Ground-state conditions that use the Hamiltonian: 6 electrons in 6 orbitals of BS⁺ at 1.38 Å

BS⁺, with its nuclei 1.38 Å apart along z. We keep 6 electrons in 6 localized RHF/cc-pVDZ orbitals, and freeze the other 14. Filled in the mean field: 1 = σ(B–S), 2 = πx(B–S), 3 = πy(B–S). Empty: 4 = sp(B), 5 = πx*(B–S), 6 = πy*(B–S).

H = Σ h_pq E_pq + ½ Σ (pq|rs)(E_pq E_rs − δ_qr E_ps), where E_pq = a_p†a_q + b_p†b_q, and a and b annihilate up and down electrons. Our bounds are for this finite model, defined by these rounded integrals, with h_pq = h_qp, (pq|rs) = (qp|rs) = (rs|pq) and all others zero. All energies are in millihartree.
h11 = −3761, h22 = −2886, h33 = −2886, h44 = −2363, h55 = −2414, h66 = −2414, h14 = 225, h25 = 15, h36 = 15
(11|11) = 663, (11|22) = 490, (11|33) = 490, (11|44) = 391, (11|55) = 437, (11|66) = 437, (22|22) = 450, (22|33) = 408, (22|44) = 330, (22|55) = 405, (22|66) = 374, (33|33) = 450, (33|44) = 330, (33|55) = 374, (33|66) = 405, (44|44) = 562, (44|55) = 392, (44|66) = 392, (55|55) = 415, (55|66) = 381, (66|66) = 415
(12|12) = 81, (13|13) = 81, (14|14) = 29, (15|15) = 25, (16|16) = 25, (23|23) = 21, (24|24) = 11, (25|25) = 98, (26|26) = 11, (34|34) = 11, (35|35) = 11, (36|36) = 98, (45|45) = 36, (46|46) = 36, (56|56) = 17
(11|14) = −75, (11|25) = 20, (11|36) = 20, (22|14) = −37, (22|25) = −18, (22|36) = −13, (33|14) = −37, (33|25) = −13, (33|36) = −18, (44|14) = 27, (44|25) = 96, (44|36) = 96, (55|14) = −10, (55|25) = 29, (55|36) = 24, (66|14) = −10, (66|25) = 24, (66|36) = 29
(12|15) = 15, (12|24) = 1, (12|45) = 18, (13|16) = 15, (13|34) = 1, (13|46) = 18, (14|25) = 17, (14|36) = 17, (15|24) = 8, (15|45) = 18, (16|34) = 8, (16|46) = 18, (23|26) = −3, (23|35) = −3, (23|56) = 15, (24|45) = 17, (25|36) = 76, (26|35) = 11, (26|56) = 2, (34|46) = 17, (35|56) = 2

We want to raise a lower bound on the energy E of the lowest singlet by using that it is an eigenstate, and not just any state. The variational 2-RDM (two-electron reduced density matrix) lower bound, or bootstrap, is a semidefinite program. Its unknowns are the one- and two-body moments (expectation values), and it minimizes ⟨H⟩ under conditions that the true state meets. The moments that it finds, the minimizer, need not be those of any state. They can be taken real, and averaged over spin rotations and the changes of orbitals' signs that leave H unchanged. They obey the sum rules ⟨N⟩ = 6, ⟨E_pq N⟩ = 6⟨E_pq⟩ and ⟨S²⟩ = 0, with ⟨b_p†a_q S₊⟩ = 0 since S₊ = Σ a_p†b_p annihilates a singlet. The usual conditions are ⟨O†O⟩ ≥ 0 for every O that removes two electrons (the P condition), adds two (Q) or moves one (G), and each splits into a singlet and a triplet block by the spin of O. We first tried the removal, attachment and spin-flip conditions below on top of P, Q and G, with thresholds just under the exact ones, but together they closed under 1% of the gap. So, to give them more to do, we start with Q and G alone. At each step we try further conditions, going on to larger ones, up to a limit, if none gains much. We shortlist them by their results, and from that list keep the cheapest that gains at least two thirds as much as the best.

For orbital 1, say, α1 = a1†a1, β1 = b1†b1, n1 = E11, m1 = 2 − n1, S1 is its spin, and z1, s1 and d1 project on zero, single and double occupation. A configuration lists the number of electrons in each orbital. The upper bound comes from a trial state, here the lowest singlet eigenvector, at −12361.713. Its main configurations, with their weights rounded down, are 222000 95.2%, 211011 1.7%, 202020 1.2%, 220002 1.2%, 112110 0.06%, 121101 0.06%. Numbers are computed in floating point unless they are called proved. Proved bounds are rounded outwards. Unproved energies and gains can be off by 1 in their last digit, as we round them so that they add up. Working uses the printed numbers, an expectation value given without working uses the unrounded moments, and a 0 may be a small number rounded.

If O takes the state into sectors whose energies are all at least E + Δ, then ⟨O†[H, O]⟩ ≥ Δ⟨O†O⟩. With O a combination of single annihilators (removal) or creators (attachment), this is a matrix condition on the two-body moments, as in the extended Koopmans theorem. For spin flips, O is a combination of the a_p†b_q, and we add the same inequality for O†, which cancels the three-body terms.

We need proved thresholds Δ. The trial state proves E ≤ −12361.713, and P, Q and G prove these bounds on the neighbouring sectors, all rounded outwards.
Removing an electron gives a doublet, at least −11608.179. So removal energies are at least −11608.179 − (−12361.713) ≥ 753.
Adding an electron gives a doublet, at least −12704.626. So attachment energies are at least −12704.626 − (−12361.713) ≥ −343.
Flipping a spin gives a triplet, at least −12292.477. So spin-flip energies are at least −12292.477 − (−12361.713) ≥ 69.

Step 1. Q and G give −12365.882, which leaves a gap of 4.169. We show a few of the moments, rounded, in units of 10⁻⁴. We mostly pick ones that differ a lot from the trial state's, or that a test below depends on.
moment | meaning | trial state | minimizer
d5 | πx*(B–S) doubly occupied | 138 | 149
n4 | electrons in sp(B) | 26 | 333
m2n5 | holes in πx(B–S) times electrons in πx*(B–S) | 730 | 924
S2·S4 | spin correlation of πx(B–S) and sp(B) | 1 | −74
S4·S5 | spin correlation of sp(B) and πx*(B–S) | −4 | −74
E52² | a pair from πx(B–S) to πx*(B–S) | −2258 | −2580
E63² | a pair from πy(B–S) to πy*(B–S) | −2258 | −2580
Against the trial state, the minimizer changes the terms of H that move no electrons by +9.41. Among the others, it saves most on moving a pair from πx(B–S) to πx*(B–S) (−3.16), then a pair from πy(B–S) to πy*(B–S) (−3.16), then an electron from πx(B–S) to πx*(B–S) (−1.42).

The largest Δ at which each condition holds in the trial state is 763 for removal, −323 for attachment and 92 for spin flips, and in the minimizer 767, −320 and −7. That leaves out the eigenvectors of the right-hand side's matrix with eigenvalues under 0.0001.

At each step we search separately for broken removal, attachment and spin-flip inequalities, and reserve up to two numbered tests for them in this step, and up to one in each later step, even if other kinds of test promise more. To find the other numbered tests, we scan thousands of simple inequalities at the minimizer, and pick a few that it breaks, favouring short ones with a large estimated gain.

(1) This tests the energy of flipping a spin in sp(B), with O = a4†b4. We write out the commutator's largest terms, with the moments as plain numbers, and add the others last.
⟨[O†, [H, O]]⟩ = ⟨96 S4·S5 + 96 S4·S6 − 17 E41E52 − 17 E41E63 − 37 E41m3 − 37 E41m2 + (88/3) S3·S4 + …⟩ = 96(−0.0074) + 96(−0.0074) − 17(−0.0201) − 17(−0.0201) − 37(−0.0092) − 37(−0.0092) + (88/3)(−0.0074) + 0.44 ≈ 0.17
⟨O†O + OO†⟩ = ⟨n4 − 2 d4⟩ = 0.04
With Δ = 69, ⟨[O†, [H, O]]⟩ − Δ⟨O†O + OO†⟩ = 0.17 − 69(0.04) = −2.59, which is impossible. The trial state gives 1.43. Mixing in 2.59/4.02 ≈ 64% of the trial state would repair it, so alone it can close at most that much of the gap.

(2) X = m2 − n5, or 2 less the electrons in πx(B–S) and πx*(B–S), takes integer values, so X² ≥ X.
⟨X⟩ = ⟨m2 − n5⟩ = 677 − 526 = 151
⟨X²⟩ = ⟨m2 + n5 + 2 z2 + 2 d5 − 2 m2n5⟩ = 677 + 526 + 2(213) + 2(149) − 2(924) = 79
⟨½X(X − 1)⟩ = ½(79) − ½(151) = −36, which is impossible. The trial state gives 10.6. So alone it can close at most 36/46.6 ≈ 77% of the gap.

Erdahl's T1 condition is ⟨O†O + OO†⟩ ≥ 0 for any sum O of products of three annihilators. The three-body terms cancel. T2 is like T1, but for products of a creator followed by two annihilators. Three sets in braces give the orbitals for each of O's three factors. We can ask that a few orbitals have a positive reduced density matrix, with only the electron numbers and spins that the other orbitals can complete. Its higher moments are new unknowns, shared with any other condition on those orbitals.
A condition's cost is its number of Lagrange multipliers: one for an equation or inequality, and r(r + 1)/2 for each spin block with r rows, which makes 2034 for P, Q and G. Its least eigenvalue is that of its matrix at the current minimizer, in the moments' units, with a row for each distinct product of operators. Its gain is the rise in the bound when we add it and solve again. A density matrix has a row for each allowed state. Higher moments are chosen to make the least eigenvalue as large as possible, even where kept conditions share them.
To search for good orbitals for a type of condition, we estimate the gains of many choices, solve with up to three of the most promising, and list the best. Other candidates may just take the orbitals of a numbered test. In all we solve with 13 conditions, and list 10.
condition | cost | least eigenvalue | gain
(1) alone | 1 | – | 0.358
(2) alone | 1 | – | 0.074
density matrix of {2,5} | 15 | −7.0 | 0.125
removal energies ≥ 753 | 21 | – | 0.000
attachment energies ≥ −343 | 21 | – | 0.000
T1 on {1}{2,4,5}{2,4,5} | 51 | −244 | 1.152
triplet P | 120 | −25 | 0.352
T2 on {4,6}†{3,4}{4,6} | 126 | −111 | 0.614
singlet P | 231 | −392 | 2.272
spin-flip energies ≥ 69 | 666 | – | 0.510
We keep singlet P, and the gap falls to 1.897.

Step 2.
moment | meaning | trial state | minimizer
n4 | electrons in sp(B) | 26 | 98
m2n5 | holes in πx(B–S) times electrons in πx*(B–S) | 730 | 828
n5n6 | electrons in πx*(B–S) times electrons in πy*(B–S) | 206 | 264
S5·S6 | spin correlation of πx*(B–S) and πy*(B–S) | −54 | −30
E62E53 | electrons from πx(B–S) to πy*(B–S) and from πy(B–S) to πx*(B–S) | 535 | 751

(3) An odd number of electrons in πx(B–S), πx*(B–S) and πy*(B–S) leaves a net spin. With Y = m2 − n5 + n6 − 1 and T = S2 + S5 − S6, Y + 2Tz is odd, so its square is at least 1, and averaging over rotations gives 3Y² + 4T² ≥ 3.
⟨Y²⟩ = ⟨1 − m2 + 3 n5 − n6 + 2 z2 + 2 d5 + 2 d6 − 2 m2n5 + 2 m2n6 − 2 n5n6⟩ = 10000 − 526 + 3(491) − 491 + 2(167) + 2(164) + 2(164) − 2(828) + 2(241) − 2(264) = 9744
⟨T²⟩ = ⟨¾ s2 + ¾ s5 + ¾ s6 + 2 S2·S5 − 2 S2·S6 − 2 S5·S6⟩ = ¾(192) + ¾(164) + ¾(164) + 2(−125) − 2(38) − 2(−30) = 124
⟨3Y² + 4T² − 3⟩ = 3(9744) + 4(124) − 30000 = −272, which is impossible. The trial state gives 406.

(4) This tests the amplitude for moving two electrons from πx(B–S) and πx*(B–S) to πy(B–S) and πy*(B–S) with the P operators u = a2a5 and v = a3a6.
⟨u†u⟩ = ⟨α2α5⟩ = ⟨½ n5 − ¼ m2n5 + ⅓ S2·S5⟩ = ½(491) − ¼(828) + ⅓(−125) ≈ −3.2, which is already impossible
⟨v†v⟩ = ⟨α3α6⟩ = ⟨½ n6 − ¼ m3n6 + ⅓ S3·S6⟩ = ½(491) − ¼(828) + ⅓(−125) ≈ −3.2, which is already impossible
⟨u†v⟩ = ⟨a3†a6†a5a2⟩ = ⟨⅙ E32E65 − ⅙ E62E35⟩ = ⅙(−110) − ⅙(−38) = −12
For O = u + v, ⟨O†O⟩ = −3.2 + (−3.2) + 2(−12) ≈ −30, which is impossible. The trial state gives 5.6. So alone it can close at most 30/35.6 ≈ 84% of the gap.

The stability condition is ⟨[O†, [H, O]]⟩ ≥ 0 for every combination O of the E_pq, which keeps N and S and so can't lower the energy.
We solve with 11 conditions, and list 9.
condition | cost | least eigenvalue | gain
(4) alone | 1 | – | 0.191
T2 on {6}†{2}{5} | 4 | −23 | 0.170
attachment energies ≥ −343 | 21 | – | 0.000
removal energies ≥ 753 | 21 | – | 0.000
T1 on {2,3}{2,3}{5,6} | 39 | −23 | 0.345
(3) for every choice of orbitals | 60 | – | 0.023
triplet P | 120 | −15 | 0.225
stability condition | 666 | – | 0.000
spin-flip energies ≥ 69 | 666 | – | 0.000
The last addition has cut the gain of spin-flip energies ≥ 69 from 0.510 to 0.000. We keep T1 on {2,3}{2,3}{5,6}, and the gap falls to 1.552.

Step 3.
moment | meaning | trial state | minimizer
m2 | holes in πx(B–S) | 467 | 503
n4 | electrons in sp(B) | 26 | 49
m3n6 | holes in πy(B–S) times electrons in πy*(B–S) | 730 | 793
S3·S5 | spin correlation of πy(B–S) and πx*(B–S) | 37 | 39
E52E63 | electrons from πx(B–S) to πx*(B–S) and from πy(B–S) to πy*(B–S) | −2517 | −2655

(5) This tests the amplitude for moving a pair from πx*(B–S) to πy*(B–S) with the T2 operators u = E53a6, v = E56a3, w = E63a5 and x = E65a3, writing (u,v) for ⟨u†v + vu†⟩.
(u,u) = ⟨n6 + ½ m3n5 − ½ m3n6 − ½ n5n6 − 2 S3·S5⟩ = 19
(v,v) = ⟨n6 + ½ m3n5 − ½ m3n6 − ½ n5n6 − 2 S5·S6⟩ = 204
(w,w) = ⟨n5 − ½ m3n5 + ½ m3n6 − ½ n5n6 − 2 S3·S6⟩ = 937
(x,x) = ⟨n5 − ½ m3n5 + ½ m3n6 − ½ n5n6 − 2 S5·S6⟩ = 785
(u,v) = ⟨−½ n6 − ¼ m3n5 + ¼ m3n6 + ¼ n5n6 + S3·S5 − S3·S6 + S5·S6⟩ = 67
(u,w) = ⟨−½ E65²⟩ = −25
(u,x) = ⟨−½ E65²⟩ = −25
(v,w) = ⟨−½ E65²⟩ = −25
(v,x) = ⟨E65²⟩ = 49
(w,x) = ⟨−½ n5 + ¼ m3n5 − ¼ m3n6 + ¼ n5n6 − S3·S5 + S3·S6 + S5·S6⟩ = −561
For O = 10u − 3v + w + x, (O,O) = 100(19) + 9(204) + 937 + 785 − 60(67) + 20(−25) + 20(−25) − 6(−25) − 6(49) + 2(−561) = −828, which is impossible. The trial state gives 839.

T2′ extends T2 by letting each of its two squares add its own single annihilators, on any of the same orbitals, to O. Braces limit O to some orbitals.
We solve with 27 conditions, and list 12. From a long list like this one we also drop some at random, but never the best of all.
condition | cost | least eigenvalue | gain
attachment energies ≥ −343 | 21 | – | 0.000
removal energies ≥ 753 | 21 | – | 0.000
T2 on {3,6}†{2}{2,5} | 24 | −3.4 | 0.003
density matrix of {3,5,6} | 105 | −0.31 | 0.027
(5) for every choice of orbitals | 120 | – | 0.021
triplet P | 120 | −0.71 | 0.004
T1 on {1,3,4,6} | 220 | −3.5 | 0.018
T1 on {1,2,3}{1,2,3}{3,4,5,6} | 616 | −4.9 | 0.147
spin-flip energies ≥ 69 | 666 | – | 0.000
T2′ on {2,5,6}†{2,3}{2,3,5,6} | 1110 | −6.8 | 0.153
density matrices of {1,2,4,5} and {1,3,4,6} | 1720 | −0.14 | 0.337
all of T1 | 2695 | −7.9 | 0.426
We keep the density matrices of {1,2,4,5} and {1,3,4,6}, and the gap falls to 1.215.

Step 4.
moment | meaning | trial state | minimizer
m2 | holes in πx(B–S) | 467 | 498
m3 | holes in πy(B–S) | 467 | 498
m2n5 | holes in πx(B–S) times electrons in πx*(B–S) | 730 | 777
S2·S6 | spin correlation of πx(B–S) and πy*(B–S) | 37 | 44
E52E63 | electrons from πx(B–S) to πx*(B–S) and from πy(B–S) to πy*(B–S) | −2517 | −2677
Against the trial state, the minimizer changes the terms of H that move no electrons by +2.74. Among the others, it saves most on moving two electrons from πx(B–S) and πy(B–S) to πx*(B–S) and πy*(B–S) (−2.37).

(6) This tests the amplitude for moving two electrons from πx(B–S) and πx*(B–S) to πy(B–S) and πy*(B–S) with the T2′ operators u = E62a5, v = E53a5, w = E65a2 and x = a2E23.
(u,u) = ⟨n5 − ½ m2n5 + ½ m2n6 − ½ n5n6 − 2 S2·S6⟩ = 21
(v,v) = ⟨n5 − d5 − 2 S3·S5⟩ = 261
(w,w) = ⟨n5 − ½ m2n5 + ½ m2n6 − ½ n5n6 − 2 S5·S6⟩ = 233
(x,x) = ⟨m2 − z2 − 2 S2·S3⟩ = 476
(u,v) = ⟨E62E35⟩ = −16
(u,w) = ⟨−½ n5 + ¼ m2n5 − ¼ m2n6 + ¼ n5n6 − S2·S5 + S2·S6 + S5·S6⟩ = 59
(u,x) = ⟨−½ E32E65⟩ = 32
(v,w) = ⟨−½ E62E35⟩ = 8
(v,x) = ⟨−¼ m2n5 + S2·S5⟩ = −326
(w,x) = ⟨E32E65⟩ = −63
For O = 3u − v − w − x, (O,O) = 9(21) + 261 + 233 + 476 − 6(−16) − 6(59) − 6(32) + 2(8) + 2(−326) + 2(−63) = −53, which is impossible. The trial state gives 79.

Doublet or quartet limits O to that spin.
We solve with 16 conditions, and list 12.
condition | cost | least eigenvalue | gain
removal energies ≥ 753 | 21 | – | 0.000
attachment energies ≥ −343 | 21 | – | 0.000
triplet P | 120 | −0.36 | 0.006
T2′ on {2,5,6}†{2,3}{3,5} | 480 | −2.3 | 0.032
T2 on {5,6}†{2,3,5}{2,3,6} | 484 | −3.6 | 0.113
spin-flip energies ≥ 69 | 666 | – | 0.000
density matrix of {2,3,5,6} | 860 | −0.27 | 0.452
T1 on {1,2,3,4}{1,2,3,4}{2,3,4,5,6} | 1514 | −3.9 | 0.170
quartet T2 on {1,2,3,4}†{1,3,4,5,6}{2,3,4,5,6} | 1830 | −1.5 | 0.119
all of T1 | 2695 | −4.6 | 0.210
T2′ on {2,3,5,6} | 2928 | −8.1 | 0.230
T2 on {1,2,3,4,5,6}†{1,2,3,5,6}{1,2,3,5,6} | 13155 | −10 | 0.530
We keep the density matrix of {2,3,5,6}, and the gap falls to 0.763.

Step 5.
moment | meaning | trial state | minimizer
m1 | holes in σ(B–S) | 22 | 31
n4 | electrons in sp(B) | 26 | 36
S1·S4 | spin correlation of σ(B–S) and sp(B) | −4 | −10
E41E52 | electrons from σ(B–S) to sp(B) and from πx(B–S) to πx*(B–S) | −375 | −491
E52E63 | electrons from πx(B–S) to πx*(B–S) and from πy(B–S) to πy*(B–S) | −2517 | −2574

condition | cost | least eigenvalue | gain
removal energies ≥ 753 | 21 | – | 0.000
attachment energies ≥ −343 | 21 | – | 0.000
triplet P | 120 | 0.21 | 0.000
spin-flip energies ≥ 69 | 666 | – | 0.000
all of T1 | 2695 | −0.52 | 0.004
T2 on {1,2,3,4,5,6}†{1,2,3,5,6}{1,2,3,5,6} | 13155 | −5.1 | 0.187
all of T2 | 27531 | −8.9 | 0.492
all of T2′ | 30201 | −14 | 0.492
We keep all of T2, and the gap falls to 0.271.

How much does the threshold matter? The least spin-flip energy, from the sectors' lowest eigenvalues, is 83.4. We impose the spin-flip condition with several thresholds, valid or not.
Δ | bound at the start | with our other additions
−131 | −12365.882 | −12361.984
69 | −12365.372 | −12361.984
96 | −12364.465 | −12361.935
141 | −12266.718 | over 100 above the trial state
191 | over 100 above the trial state | over 100 above the trial state
From Δ = 141 on, a result lies above the trial state's −12361.713. So a threshold that is only guessed can give a false bound.

Our five additions cost 30381. Leaving out each addition in turn would lose 0.008, 0.000, 0.003, 0.058 and 0.492. So T1 on {2,3}{2,3}{5,6} could now be dropped. For comparison, P, Q and G leave 1.672 alone, or 0.333 with all of T2′.

For the conditions that we kept, the Lagrange multipliers write H as a constant plus terms with nonnegative expectation values (a sum-of-squares certificate, too long to print). Rounding them and the trial state, checking in exact arithmetic and rounding the result outwards proves −12361.985 ≤ E ≤ −12361.713.
Evaluating the certificate in the trial state shows where the remaining gap is, rounded so as to add up: 0.073 in G, 0.001 in singlet P, 0.005 in the density matrices of {1,2,4,5} and {1,3,4,6}, 0.091 in the density matrix of {2,3,5,6} and 0.101 in all of T2. The other conditions have under 0.001 each.